Lower bounds from spin-reflection positivity for a C₁₁H₁₁ radical with one hexagon in the Pariser–Parr–Pople model

The molecule is C₁₁H₁₁, with the SMILES [CH2]C(=C)c1ccc(C=C)cc1. Its 11 carbons, numbered in that order, have one π orbital each, and the 11 bonds are 1–2–3, 4–5–6–7–8–9, 10–11, 2–4, 4–11 and 7–10. The Hamiltonian is H = −t Σ hᵢⱼ + U Σ nᵢ↑nᵢ↓ + Σ Vᵢⱼ(nᵢ − 1)(nⱼ − 1), where hᵢⱼ = Σσ (c†ᵢσ cⱼσ + h.c.) hops along a bond. Here t = 2.4 eV and U = 8 eV. The geometry is idealized as flat, with bonds of 1.4 Å, regular rings, radial bonds from the rings and 120° angles in the chains; 1–2–4–5 and 10–7–8–9 are trans. The last sum has each pair of atoms once. At r Å apart, Vᵢⱼ is the screened form U/(2√(1 + 0.6117r²)) rounded to 0.01 eV, which at the shortest distances gives 2.70 eV at 1.40 Å, 1.87 eV at 2.42 Å and 1.66 eV at 2.80 Å.

E(M) is the lowest energy of this finite lattice model with 11 π electrons and Sᶻ = M, that is, with total spin at least M. We certify these energies and the spin gap.

Bounds are rounded outwards (lower ones down, upper ones up), unless marked ≈. Differences and percentages come from the printed numbers, and errors marked < are rounded up.

Atoms 1, 3, 4, 6, 8 and 10 form one sublattice, against five in the other, and we start from half the difference, M = 1/2. Exchange particles and holes for the down spins, with a sign on one sublattice. A state becomes a 462×462 matrix W, indexed by the occupations a of six up electrons and b of six down holes. H acts as L(W) = TW + WT + D∘W, where T is the spinless hopping, ∘ multiplies entries, and D(a, b) = ½Σᵢⱼ Vᵢⱼ(aᵢ − bᵢ)(aⱼ − bⱼ) with Vᵢᵢ = 8 eV. Moving one electron from atom 1 to 2 costs D = 8 − 2.7 = 5.3 eV. The matrix V has no eigenvalue below 4.59 eV, so the cross term −a·Vb is minus a Gram matrix.

Replacing a Hermitian W by |W| can't raise that term and changes no other, so some lowest state has W₀ ⪰ 0 (Lieb). If W ≻ 0 and L(W) ⪰ eW, then E(1/2) tr(W₀W) = tr(W₀L(W)) ≥ e tr(W₀W). This matrix form of Barta's bound needs only 462×462 factorizations for 213,444 amplitudes. The Hückel levels are ±5.402, ±4.308, ±2.786, ±2.400, ±1.447 and 0 eV. W = 1 has L(W) = 2T, so the lowest six give e ≈ 2×(−16.343) = −32.686 eV. The best determinant found gives −18.85473 eV and a converged Lanczos vector −20.89393 eV. Errors below are measured from the latter, as shares of the correlation energy between the two, 2.03920 eV.

The matrix exp(−βT) is a projected spin-density-wave state, and multiplying its entries by exp(−gD), a Jastrow factor, keeps it positive (β and g are in 1/eV). With tr W² = 1 and δ = 10⁻⁷ added to the diagonal, the largest e and the Rayleigh quotient bracket E(1/2) (a dash is below −100):

β | g = 0 | g = 0.02 | g = 0.05 | g = 0.07 | g = 0.1
0.2 | [−23.3, −16.7] | [−23.7, −16.1] | [−24.5, −14.9] | [−25.0, −14.0] | [−25.8, −12.7]
0.4 | [–, −19.1] | [−56, −19.4] | [−22.1, −19.3] | [−22.3, −19.0] | [−23.0, −18.1]
0.5 | [–, −19.1] | [−85, −19.7] | [−25.9, −20.00] | [−21.76, −19.8] | [−22.4, −19.2]
1 | [–, −18.6] | [–, −19.4] | [−52, −20.34] | [−40, −20.59] | [−35, −20.50]
2 | [–, −18.3] | [–, −19.3] | [−97, −20.24] | [−75, −20.56] | [−75, −20.56]
5 | [–, −18.3] | [–, −19.2] | [–, −20.22] | [–, −20.54] | [–, −20.55]

The best lower bound here, at β = 0.5 and g = 0.07, errs by 42%, and the best upper bound, at β = 1 and g = 0.07, by 15%. The latter state's own lower bound is worse than that of W = 1. Lanczos vectors grown from W = 1 needn't be positive, so δ is tuned for their lower bounds.

steps | least eigenvalue of W | δ | E(1/2) ≥ | error | E(1/2) ≤ | error
4 | −0.04 | 0.1 | −25.65 | 233% | −16.794 | 201%
8 | −0.01 | 0.1 | −23.12 | 109% | −20.265 | 31%
12 | −0.008 | 0.1 | −26.32 | 266% | −20.813 | 4.0%
16 | −0.008 | 0.3 | −28.29 | 363% | −20.8897 | 0.21%
24 | −3×10⁻⁵ | 3×10⁻⁴ | −21.56 | 33% | −20.89391 | 0.00098%
32 | −3×10⁻⁶ | 3×10⁻⁵ | −21.05 | 7.7% | −20.89393 | <0.0005%

After 85 Lanczos steps, W's eigenvalues begin 0.889, 0.237, 0.189, 0.184 and 0.125, and two of the 462 are below 10⁻⁷. With δ = 10⁻⁹ it proves −20.89394 ≤ E(1/2) ≤ −20.89393 eV, in 2.7 s. Other sectors go the same way.

M | size of W | free electrons | E(M) ≥ | E(M) ≤ | E(M) − E(M − 1)
1/2 | 462 | −32.686 | −20.8940 | −20.8939 | –
3/2 | 330 | −29.792 | −18.9255 | −18.9254 | [1.9684, 1.9686]
5/2 | 165 | −24.992 | −15.7776 | −15.7775 | [3.1478, 3.1480]
7/2 | 55 | −19.420 | −12.2984 | −12.2983 | [3.4791, 3.4793]
9/2 | 11 | −10.804 | −6.5945 | −6.5944 | [5.7038, 5.7040]
11/2 | 1 | 0.000 | 0.0000 | 0.0000 | [6.5944, 6.5945]

So the ground state is a doublet, and the lowest state of higher spin is 1.9684 to 1.9686 eV above it, against 2.894 eV for free electrons.